Free energy of the ternary alloy on the simple cubic lattice

The infinite simple cubic lattice has a site at each integer (x,y,z). Bonds join sites that differ by (1,0,0), (0,1,0) or (0,0,1). Each site holds an atom a, b or c, at equal chemical potentials. aᵢ is 1 if site i holds a, [ab]ᵢⱼ is 1 if the two sites hold one a and one b, both are otherwise 0, and so on. The Boltzmann weight has a factor (1/3)^([ab]ᵢⱼ) · (4/3)^([ac]ᵢⱼ) · (2/3)^([bc]ᵢⱼ) for each bond. Z sums these weights on a box of N sites with free boundaries. Bound p = lim (ln Z)/N, which is −βf per site.

Bounds are rounded outwards (lower ones down, upper ones up). Gaps and percentages come from the printed numbers, unless stated otherwise.

Give the states a, b, c independent probabilities (153/308, 1/308, 1/2) on every site. By Gibbs–Bogoliubov, p is at least any state's entropy plus its mean log weight, here 0.7127 + 0.0097 ln(1/3) + 1.4903 ln(4/3) + 0.0097 ln(2/3), so p ≥ 1.1268.

Order the sites by z, then y, then x, and write the weight as a product of one factor W per site, which depends on that site and on a few earlier ones, its shield. Summing over the last site turns its W into a number R(shield), and so on backwards, so each site multiplies Z by between min R and max R. Moving a positive factor from some sites in one W to their translates in another leaves p unchanged, and can make R more even. Site 0 is the origin, and its shield is the first k of 1, 2, … = (−1,0,0), (0,−1,0), (0,0,−1), (1,−1,0), (0,1,−1), (1,0,−1), (1,1,−1), (2,−1,0), (0,2,−1).

With nothing moved, only the sites that interact with site 0 matter.
W = (1/3)^([ab]₀₁ + [ab]₀₂ + [ab]₀₃) · (4/3)^([ac]₀₁ + [ac]₀₂ + [ac]₀₃) · (2/3)^([bc]₀₁ + [bc]₀₂ + [bc]₀₃). The 27 sums run from R(abb) = 1/9 + 1/3 + 16/27 = 28/27 to R(ccc) = 64/27 + 8/27 + 1 = 11/3.
Hence 28/27 ≤ e^p ≤ 11/3, and 0.036 ≤ p ≤ 1.300.

At k = 3, move factors from 1 to 0; 2 to 0 and 3 to 0.
W = (1/3)^([ab]₀₁ + [ab]₀₂ + [ab]₀₃) · (4/3)^([ac]₀₁ + [ac]₀₂ + [ac]₀₃) · (2/3)^([bc]₀₁ + [bc]₀₂ + [bc]₀₃) · (11/21)^(3b₀ − b₁ − b₂ − b₃). The 27 sums run from R(bbc) = 0.540 + 0.349 + 1.620 = 2.509 to R(ccc) = 2.370 + 0.043 + 1 = 3.413.
Hence, rounding outwards, 2.508 ≤ e^p ≤ 3.413, and 0.919 ≤ p ≤ 1.228.

Next, arbitrary moved factors are optimized for each side separately, the lower one by a local search. The upper bound is then the Markov entropy decomposition, which replaces the entropy per site by that of a site given its shield. Gaps are relative to Δ = p − 0.2877, the gain over uniformly random states, which is 0.873 at the midpoint of the best bounds.
k | shield states | p ≥ | p ≤ | gap/Δ | time
3 | 27 | 1.137 | 1.222 | 9.7% | 0.2 s
4 | 81 | 1.137 | 1.194 | 6.5% | 0.3 s
5 | 243 | 1.137 | 1.189 | 6.0% | 0.5 s
6 | 729 | 1.151 | 1.173 | 2.5% | 1 s
7 | 2,187 | 1.151 | 1.172 | 2.4% | 4 s
8 | 6,561 | 1.151 | 1.172 | 2.4% | 10 s
9 | 19,683 | 1.152 | 1.169 | 1.9% | 40 s

Adding (1,0,−1) at k = 6 divides the gap by 2.4, while adding (2,−1,0) at k = 8 doesn't change it to the digits shown. The Bethe approximation, 1.1588, is not excluded by the bounds. At k = 5, the upper bound is 1.300 with nothing moved, 1.222 with one-site factors and 1.189 with pairs, as with all factors. Leaving one site that doesn't interact with site 0 out of the k = 5 shield raises the unrounded upper bound by these shares of Δ: (1,−1,0) 0.53%, (0,1,−1) 0.53%.

The local distribution that attains the k = 9 upper bound has, uncertified, ⟨[ab]ᵢⱼ⟩ = 0.002, ⟨[ac]ᵢⱼ⟩ = 0.604 and ⟨[bc]ᵢⱼ⟩ = 0.005, against 0.003, 0.497 and 0.003 in the product state.